A ring of 20 squares around 1/3 of a flux quantum

· · A · · ·
· B C D E F
· G ○ ○ H I
J K L M N O
P Q R S T ·

A flux f = 1/3 threads the hole ○, and the lettered unit squares are field-free, with Neumann walls. Bound the lowest eigenvalue λ₁ of the continuum magnetic Laplacian.

Bounds, including those on the difference between two levels, are rounded outwards (lower ones down, upper ones up). Gaps and that difference come from the printed bounds.

For an upper bound, let ψ have constant modulus, and let its phase change only across the strips from the hole to the outside: D and G of length 1; AC, HI, LR and MS of length 2. They add like resistors, to Σ1/length = 4, so λ₁ ≤ (2π/3)²/(20×4) ≤ 0.0549.

From below, split ψ into its means on the squares and a remainder, which costs at least π². That gives 1/λ₁ ≤ 1/a + 1/π², where a is the lowest level of the squares' graph Laplacian, with the phase 2π/3 on KL and QR. Less 0.0253, that matrix has these Gaussian pivots:

square | neighbours | diagonal | pivot
A | C | 0.9747 | 0.975
B | C G | 1.9747 | 1.975
C | A B D | 2.9747 | 1.442
D | C E | 1.9747 | 1.281
E | D F H | 2.9747 | 2.194
F | E I | 1.9747 | 1.519
G | B K | 1.9747 | 1.150
H | E I N | 2.9747 | 2.359
I | F H O | 2.9747 | 1.581
J | K P | 1.9747 | 1.975
K | G J L Q | 3.9747 | 2.576
L | K M R | 2.9747 | 2.586
M | L N S | 2.9747 | 2.588
N | H M O T | 3.9747 | 2.970
O | I N | 1.9747 | 0.721
P | J Q | 1.9747 | 1.350
Q | K P R | 2.9747 | 1.387
R | L Q S | 2.9747 | 1.374
S | M R T | 2.9747 | 1.327
T | N S | 1.9747 | 0.00030

All 20 are positive, so a > 0.0253 and λ₁ ≥ 0.0252. On Crouzeix–Raviart triangles of diameter h:

h | edges | Liu's bound | linear Ritz | gap/Ritz | time
1 | 134 | 0.0275 | 0.0351 | 22% | 20 ms
1/2 | 508 | 0.0294 | 0.0325 | 9.5% | 40 ms
1/4 | 1976 | 0.0303 | 0.0316 | 4.1% | 80 ms
1/8 | 7792 | 0.03068 | 0.03116 | 1.5% | 0.3 s

Given Liu's bound on a higher level, Lehmann–Goerisch with quartic elements encloses two.

f | graph bound | given | λ₁ | λ₂ | strips' bound
1/12 | 0.00166 | λ₃ ≥ 0.323 | 0.002036 to 0.002037 | 0.2320 to 0.2321 | π²/2880 ≤ 0.00343
1/6 | 0.00663 | λ₃ ≥ 0.354 | 0.008083 to 0.008084 | 0.2009 to 0.2010 | π²/720 ≤ 0.0138
1/4 | 0.0146 | λ₃ ≥ 0.385 | 0.01790 to 0.01791 | 0.1691 to 0.1692 | π²/320 ≤ 0.0309
1/3 | 0.0252 | λ₃ ≥ 0.412 | 0.03091 to 0.03092 | 0.1395 to 0.1396 | π²/180 ≤ 0.0549
5/12 | 0.0365 | λ₃ ≥ 0.43 | 0.04518 to 0.04519 | 0.1151 to 0.1152 | 5π²/576 ≤ 0.0857
1/2 | 0.0428 | λ₃ ≥ 0.437 | 0.05321 to 0.05322 | 0.1037 to 0.1038 | π²/80 ≤ 0.124

At f = 1/2 they avoid crossing by 0.0504 to 0.0506, and the lower quartic state has these probabilities, in percent and uncertified:

   ·    · <0.1    ·    ·    ·
   ·  0.7  0.1  1.0  3.4  4.8
   ·  2.8    ○    ○  5.1  5.6
 6.4  5.9  6.8  7.2  6.8  6.6
 7.1  7.1  7.4  7.6  7.6    ·